Choosing moments to bound the energy of 4-aminobenzaldehyde in the Hubbard model

The molecule is C₇H₇NO, with the SMILES Nc1ccc(C=O)cc1. Its nine heavy atoms, numbered in that order, have one π orbital each, and the nine bonds are 1–2–…–7, 8–9, 2–9 and 5–8. The Hamiltonian is H = −t Σ hᵢⱼ + Σ εᵢnᵢ + U Σ nᵢ↑nᵢ↓, where hᵢⱼ = Σσ (c†ᵢσ cⱼσ + h.c.) hops along a bond. Here t = 1 and U = 4, so energies are in units of t. The site energy εᵢ is −3.5 on nitrogen 1, −1 on oxygen 7, and 0 elsewhere.

E₀ is the lowest energy of this finite lattice model with 10 π electrons. Which of 10 families of constraints raise a lower bound on it most cheaply?

Bounds are rounded outwards (lower ones down, upper ones up), and in the table of candidates, shares between 1.5% and 2% are rounded down. Unless stated otherwise, gaps and percentages come from the printed numbers.

The Hückel levels are −3.809, −2.149, −1.603, −1, −0.904, 0.421, 1, 1.402 and 2.143, so 10 free electrons close a shell below a gap of 1.325, at a total of −18.93. With the interaction, the best determinant found, which breaks spin symmetry with |n↑ − n↓| up to 0.85, gives E₀ ≤ −8.04441, and a Lanczos vector of spin 0 over 15,876 determinants gives E₀ ≤ −9.10890. Their difference, 1.06449, serves as the correlation energy.

A ground state makes the matrix ⟨A†B⟩ positive semidefinite for A, B in any list of operators, and has ⟨A†(Σnᵢ − 10)⟩ = 0, so the least ⟨H⟩ under these conditions is a lower bound. The first list has 1, cᵢσ, nᵢ, nᵢ↑nᵢ↓, cᵢ↑cᵢ↓, the spins Sᵢ and their adjoints. Averaging over spin rotations and the symmetry (3↔9, 4↔8) leaves 180 unknown moments, and the bound is −14.68010. No state has the optimal moments found. They make atom 6 empty, single and double with probabilities p₀ = 0.000, p₁ = 1.000 and p₂ = 0.000, for which Cauchy–Schwarz limits √(⟨h₅₆⟩² + ⟨h₆₇⟩²) to √(8p₁)(√p₀ + √p₂) = 0.00, yet they have √(0.833² + 1.806²) = 1.99.

At atom 2 the equations of motion are
  [c₂↑, H] = −c₁↑ − c₃↑ − c₉↑ + 4n₂↓c₂↑,
  [n₂↓c₂↑, H] = 4n₂↓c₂↑ − (n₂↓c₁↑ − S⁻₂c₁↓ + c†₁↓c₂↑c₂↓) − (n₂↓c₃↑ − S⁻₂c₃↓ + c†₃↓c₂↑c₂↓) − (n₂↓c₉↑ − S⁻₂c₉↓ + c†₉↓c₂↑c₂↓).
They suggest some of these 10 candidates, each taken together with adjoints, spin-rotated images and i ↔ j:
- Hubbard operators: nᵢ↓cᵢ↑ on the 9 atoms
- bond hops: c†ᵢσ cⱼσ′ on the 9 bonds
- bond pairs: cᵢσ cⱼσ′ on the 9 bonds
- spin-dressed electrons: Sᶻᵢcⱼ↑ + S⁻ᵢcⱼ↓ on the 9 bonds
- charge-dressed electrons: nᵢcⱼ↑ on the 9 bonds
- exchange operators: Sᵢ·Sⱼ on the 9 bonds
- spin twists: Sᵢ×Sⱼ on the 9 bonds
- distant spin dressings: Sᶻᵢcₖ↑ + S⁻ᵢcₖ↓ on the 11 pairs i, k two bonds apart
- distant charge dressings: nᵢcₖ↑ on the 11 pairs i, k two bonds apart
- three-site operators: the spin-½ parts of c†cc, one factor per atom, on the 11 connected triples

Each round tries every candidate left. The table gives the share of the remaining gap that it closes, and in brackets the moments that it adds. Of those that close at least 2% and a third of the round's largest share, the best per added moment is kept. A row ends when its family is kept, and too large means over 3500 moments. Nothing tried in round 6 reaches 2%, so we stop there. Figures for sets whose bounds aren't printed use unrounded values.

candidate | round 1 | round 2 | round 3 | round 4 | round 5 | round 6
Hubbard operators | 88% (70)
bond hops | 84% (197) | 3% (185) | 13% (166) | 4% (142) | 1.9% (123) | 1% (111)
bond pairs | 52% (90) | 0% (78) | 0% (71) | 0% (71) | 0% (64) | 0% (64)
spin-dressed electrons | 0% (166) | 55% (220)
charge-dressed electrons | 63% (166) | 27% (220) | 9% (333) | 10% (449)
exchange operators | 0% (93) | 0% (93) | <0.1% (93) | <0.1% (81) | <0.1% (81) | 0% (69)
spin twists | 0% (21) | 0% (21) | 13% (21) | 1% (21) | 1% (21) | 1% (21)
distant spin dressings | 0% (206) | 21% (255) | 41% (399)
distant charge dressings | 1% (202) | 4% (251) | 5% (415) | 5% (532) | 19% (539)
three-site operators | 0% (978) | 19% (1201) | 39% (1624) | 28% (2028) | too large | too large

round | added | moments | largest block | seconds for the kept set | E₀ ≥ | gap/correlation energy
1 | Hubbard operators | 250 | 14 | 0.1 | −9.77140 | 62%
2 | spin-dressed electrons | 470 | 26 | 0.3 | −9.40620 | 28%
3 | distant spin dressings | 869 | 38 | 1.3 | −9.28478 | 17%
4 | charge-dressed electrons | 1318 | 50 | 3.8 | −9.26806 | 15%
5 | distant charge dressings | 1857 | 62 | 9.6 | −9.23719 | 12%

The spin-dressed electrons work together with the Hubbard operators: they raise the bound by under 0.001 in round 1, but by 0.36520 in round 2. Once the Hubbard operators are in, the gain from bond hops falls from 4.697 to 0.020. Leaving one family out of the final set multiplies its gap by 4.8 (Hubbard operators), 2.6 (spin-dressed electrons), 1.85 (distant spin dressings), 1.30 (charge-dressed electrons) and 1.24 (distant charge dressings).

Here are some uncertified moments of the optima found, beside the symmetry-averaged trial state's. Spin correlations are left out where the energy needn't fix them yet.

moment | round 1 | round 2 | round 5 | trial state
⟨n₁⟩ | 1.890 | 1.910 | 1.914 | 1.915
⟨n₂⟩ | 1.005 | 1.003 | 1.006 | 1.004
⟨n₃⟩ | 1.014 | 1.015 | 1.019 | 1.020
⟨n₄⟩ | 1.002 | 1.004 | 1.002 | 1.003
⟨n₅⟩ | 1.007 | 1.008 | 1.007 | 1.007
⟨n₁↑n₁↓⟩ | 0.890 | 0.910 | 0.914 | 0.916
⟨n₂↑n₂↓⟩ | 0.104 | 0.123 | 0.128 | 0.133
⟨n₃↑n₃↓⟩ | 0.101 | 0.112 | 0.120 | 0.125
⟨n₄↑n₄↓⟩ | 0.091 | 0.103 | 0.108 | 0.114
⟨n₅↑n₅↓⟩ | 0.115 | 0.124 | 0.129 | 0.134
⟨h₁₂⟩ | 0.645 | 0.575 | 0.561 | 0.560
⟨h₂₃⟩ | 0.998 | 1.020 | 1.015 | 1.025
⟨h₃₄⟩ | 1.099 | 1.085 | 1.091 | 1.083
⟨h₄₅⟩ | 0.958 | 0.973 | 0.988 | 1.001
⟨h₅₆⟩ | 0.856 | 0.769 | 0.707 | 0.648
⟨S₁·S₂⟩ | – | −0.028 | −0.026 | −0.027
⟨S₂·S₃⟩ | – | −0.335 | −0.291 | −0.289
⟨S₃·S₄⟩ | – | −0.390 | −0.345 | −0.334
⟨S₄·S₅⟩ | – | −0.332 | −0.277 | −0.281

The mean occupations per one-electron orbital, each rounded on its own, are:

level | round 1 | round 2 | round 5 | trial state
−3.809 | 1.990 | 1.984 | 1.984 | 1.986
−2.149 | 1.899 | 1.861 | 1.842 | 1.842
−1.603 | 1.760 | 1.750 | 1.746 | 1.746
−1.000 | 1.712 | 1.726 | 1.746 | 1.744
−0.904 | 1.563 | 1.659 | 1.686 | 1.694
0.421 | 0.491 | 0.417 | 0.394 | 0.377
1.000 | 0.297 | 0.279 | 0.255 | 0.258
1.402 | 0.192 | 0.196 | 0.200 | 0.209
2.143 | 0.096 | 0.129 | 0.146 | 0.144

With the multipliers checked in interval arithmetic, the families kept give −9.23719 ≤ E₀ ≤ −9.10890.